Beyond T2 with three-electron density matrices: carbon disulfide (CS₂) with C–S1 at 2.3 Å, (8e, 8o)

The model geometry is linear, with these bond lengths in Å: each C–S 1.56. From there C–S1 is set to 2.3 Å, the pieces moving rigidly. H is the Coulomb Hamiltonian of 8 electrons in the 8 natural orbitals of a ¹A₁ CASSCF/cc-pVDZ solution, with 15 inner orbitals (9 a₁, 3 b₁, 3 b₂) kept full. This finite model is defined by its integrals in double precision, and its lower bounds say nothing about the continuum.

Orbitals (C2v labels; main atomic weights):
1 (a₁): σ(C–S2); S2 3p 54%, C 2s 24%
2 (a₁): σ(C–S1); C 2s 42%, C 2p 35%
3 (b₁), 4 (b₂): π(C–S2); S2 3p 67%, C 2p 32%
5 (b₁), 6 (b₂): π*(C–S2); C 2p 65%, S2 3p 31%
7 (a₁): σ*(C–S1); S1 3p 63%, C 2p 12%, non-valence 17%
8 (a₁): σ*(C–S2); S2 3p 40%, C 2p 23%, C 2s 19%

The determinant Φ with occupations |22220000⟩ lies at −832.7852 hartree. E is H's lowest singlet eigenvalue, in millihartree (mEh) from there, and −E will be called the correlation energy. How much of the gap that the two-electron conditions leave do the four three-electron conditions close, and which of them matter?

Energy bounds are rounded outwards (lower ones down, upper ones up). The gaps and percentages that follow come from the printed numbers, except the last sentence's shares, which are rounded to add up to 100%.

⟨H⟩ is linear in the one- and two-electron density matrices (the moments), so its minimum under conditions that every state obeys is a lower bound, here certified in interval arithmetic. The minimizing moments are called the optimum. With annihilators a, occupations n = a†a and their total N, ⟨B†B⟩ ≥ 0 for any linear combination B of monomials aa (D), a†a† (Q) or a†a (G). For aaa (T1) or a†aa (T2), the three-electron terms cancel in ⟨B†B + BB†⟩ ≥ 0. The moments are spin-invariant, and obey the sum rules ⟨X(N − 8)⟩ = ⟨XS_z⟩ = 0 for X = 1 or a†a.

Full CI (492 ¹A₁ functions) gives a state Ψ with the leading weights |22220000⟩ 0.903, |22111100⟩ 0.018, |22022000⟩ 0.014, |22200200⟩ 0.014, |20220020⟩ 0.011, |12121001⟩ 0.0071. Ψ proves E ≤ −133.3198 and is numerically exact, so a lower bound's gap to that is its own slack. With two-electron moments alone:
conditions | E ≥ | gap | gap over −E | seconds
DQG | −152.68 | 19.3602 | 15% | 0.1
DQG+T1 | −140.30 | 6.9802 | 5.2% | 0.3
DQG+T1+T2 | −134.319 | 0.9992 | 0.75% | 1.4

T1 and T2 each ask only that a sum of two squares be positive. With three-electron moments as further unknowns, each square can be held positive alone: ⟨B†B⟩ ≥ 0 for B of type aaa (D3) and a†a†a† (Q3), which add up to T1, and a†aa (E3) and a†a†a (F3), which add up to T2. The sum rules, now also with X = a†a†aa, tie the 56 electron triples to the 28 pairs. The unknowns grow from 352 to 4,488, and the new conditions are matrices of these sizes, by spatial symmetry.
operators | a₁ | a₂ | b₁ | b₂
D3, Q3, spin 1/2 | 52 | 32 | 42 | 42
D3, Q3, spin 3/2 | 12 | 16 | 14 | 14
E3, F3, spin 1/2 | 160 | 96 | 128 | 128
E3, F3, spin 3/2 | 64 | 48 | 56 | 56

Each line below adds some of them to DQG+T1+T2. An eigenvalue is the least value of a condition's mean square over B with coefficients of norm 1, and the last column has those below −10⁻⁵ of the conditions left out, at the optimum found. That optimum is uncertified. Its three-electron moments do not enter ⟨H⟩ and need not be unique, so one violated inequality can sometimes be mended at no cost, even where the whole condition cannot.
added | E ≥ | gap over −E | share of the DQG+T1+T2 gap closed | seconds | eigenvalues
D3 and Q3 | −134.318 | 0.75% | 0.1% | 91 | E3 −0.0085, F3 −0.0091
E3 | −133.649 | 0.25% | 67% | 145 | D3 −0.00003, Q3 −0.00095, F3 −0.0015
F3 | −133.610 | 0.22% | 71% | 115 | D3 −0.00054, Q3 −0.00003, E3 −0.00077
E3 and F3 | −133.4322 | 0.084% | 89% | 238 | D3 −0.00003, Q3 −0.00003
all four | −133.4294 | 0.082% | 89% | 424 | –

With D3 and Q3, the optimum violates F3, for example on orbitals 3, 4 [π(C–S2)] and 8 [σ*(C–S2)]. For B = a†₃↑a†₄↑a₈↓, B†B = (1−n₃↑)(1−n₄↑)n₈↓ = n₈↓ − n₃↑n₈↓ − n₄↑n₈↓ + n₃↑n₄↑n₈↓ has the mean 0.00052 in Ψ, but −0.00009 in that optimum. T2 lets this pass, because the optimum's ⟨BB†⟩ is about 0.93, which makes up for it. Imposing this inequality alone gains next to nothing.

With E3, the optimum violates F3, for example on orbitals 1 [σ(C–S2)], 2 [σ(C–S1)], 3 [π(C–S2)] and 8 [σ*(C–S2)]. Take B₁ = a†₃↑a†₈↑a₈↓, B₂ = a†₁↑a†₃↑a₁↓ and B₃ = a†₁↑a†₂↑a₃↓.
rounded mean of | Ψ | optimum
B₁†B₁ = (1−n₃↑)(1−n₈↑)n₈↓ = n₈↓ − n₃↑n₈↓ − n₈↑n₈↓ + n₃↑n₈↑n₈↓ | 0.00307 | 0.00308
B₂†B₂ = (1−n₁↑)n₁↓(1−n₃↑) | 0.00161 | 0.00153
B₃†B₃ = (1−n₁↑)(1−n₂↑)n₃↓ | 0.00064 | 0.00061
B₁†B₂ = −(1−n₃↑)a†₁↑a†₈↓a₈↑a₁↓ | 0.00211 | 0.00210
B₁†B₃ = a†₈↓a₈↑a₃↑a†₁↑a†₂↑a₃↓ = −a†₁↑a†₂↑a†₈↓a₈↑a₃↓a₃↑ | −0.00001 | 0.00001
B₂†B₃ = (1−n₁↑)a†₁↓a†₂↑a₃↓a₃↑ | 0.00003 | −0.00039
For B = 2B₁ − 3B₂ − 2B₃, the last column gives ⟨B†B⟩ = 4×0.00308 + 9×0.00153 + 4×0.00061 − 12×0.00210 − 8×0.00001 − 12×0.00039 = −0.00143, against 0.00445 in Ψ. T2 lets this pass, because the optimum's ⟨BB†⟩ is about 0.17, which makes up for it. Imposing this 3×3 block alone gains next to nothing.

With F3, the optimum violates E3, for example on orbitals 1 [σ(C–S2)], 3, 4 [π(C–S2)], 5, 6 [π*(C–S2)], 7 [σ*(C–S1)] and 8 [σ*(C–S2)]. Take B₁ = a†₄↓a₅↑a₄↑, B₂ = a†₆↓a₆↑a₅↑, B₃ = a†₃↓a₇↑a₁↑ and B₄ = a†₅↓a₈↑a₇↑.
rounded mean of | Ψ | optimum
B₁†B₁ = n₄↑(1−n₄↓)n₅↑ = n₄↑n₅↑ − n₄↑n₄↓n₅↑ | 0.006798 | 0.006863
B₂†B₂ = n₅↑n₆↑(1−n₆↓) | 0.003142 | 0.003127
B₃†B₃ = n₁↑(1−n₃↓)n₇↑ | 0.002031 | 0.002063
B₄†B₄ = (1−n₅↓)n₇↑n₈↑ | 0.000558 | 0.000524
B₁†B₂ = −n₅↑a†₄↑a†₆↓a₆↑a₄↓ | 0.004494 | 0.004549
B₁†B₃ = a†₄↑a†₅↑a₄↓a†₃↓a₇↑a₁↑ = a†₃↓a†₄↑a†₅↑a₇↑a₄↓a₁↑ | 0.000001 | −0.000004
B₁†B₄ = a†₄↑a†₅↑a₄↓a†₅↓a₈↑a₇↑ = −a†₄↑a†₅↑a†₅↓a₈↑a₇↑a₄↓ | −0.000002 | 0.000008
B₂†B₃ = a†₅↑a†₆↑a₆↓a†₃↓a₇↑a₁↑ = a†₃↓a†₅↑a†₆↑a₇↑a₆↓a₁↑ | 0.000001 | −0.000006
B₂†B₄ = a†₅↑a†₆↑a₆↓a†₅↓a₈↑a₇↑ = a†₅↑a†₅↓a†₆↑a₈↑a₇↑a₆↓ | −0.000003 | −0.000127
B₃†B₄ = −n₇↑a†₁↑a†₅↓a₈↑a₃↓ | 0.000966 | 0.000990
For B = 2B₁ − 3B₂ + 2B₃ − 4B₄, the last column gives ⟨B†B⟩ = 4×0.006863 + 9×0.003127 + 4×0.002063 + 16×0.000524 − 12×0.004549 − 8×0.000004 − 16×0.000008 + 12×0.000006 − 24×0.000127 − 16×0.000990 = −0.001333, against 0.003094 in Ψ. T2 lets this pass, because the optimum's ⟨BB†⟩ is about 0.36, which makes up for it. Imposing this 4×4 block alone gains next to nothing.

The optima can be compared with Ψ. In this selection, n with no arrow counts both spins, and S is an orbital's spin.
rounded mean of | Ψ | all four | DQG+T1+T2 | DQG
n₁ | 1.970 | 1.970 | 1.969 | 1.962
n₂ | 1.955 | 1.955 | 1.954 | 1.946
n₃, n₄ | 1.935 | 1.934 | 1.933 | 1.920
n₅, n₆ | 0.071 | 0.071 | 0.073 | 0.084
n₇ | 0.036 | 0.036 | 0.037 | 0.049
n₈ | 0.028 | 0.028 | 0.029 | 0.036
a†₅↑a†₅↓a₃↓a₃↑ | −0.119 | −0.119 | −0.120 | −0.127
a†₇↑a†₇↓a₂↓a₂↑ | −0.110 | −0.110 | −0.110 | −0.128
a†₈↑a†₈↓a₁↓a₁↑ | −0.057 | −0.057 | −0.058 | −0.067
S₃·S₅ | −0.019 | −0.019 | −0.018 | −0.017
S₁·S₈ | −0.011 | −0.011 | −0.011 | −0.013

So −133.4294 ≤ E ≤ −133.3198. The three-electron conditions divide the gap by about 0.9992/0.1096 = 9.1, for 303 times the run time. What is left is the sum of the certificate's squares in Ψ. In the one found, before rounding, F3 holds 51%, E3 holds 45%, Q3 holds 3% and the others 1%.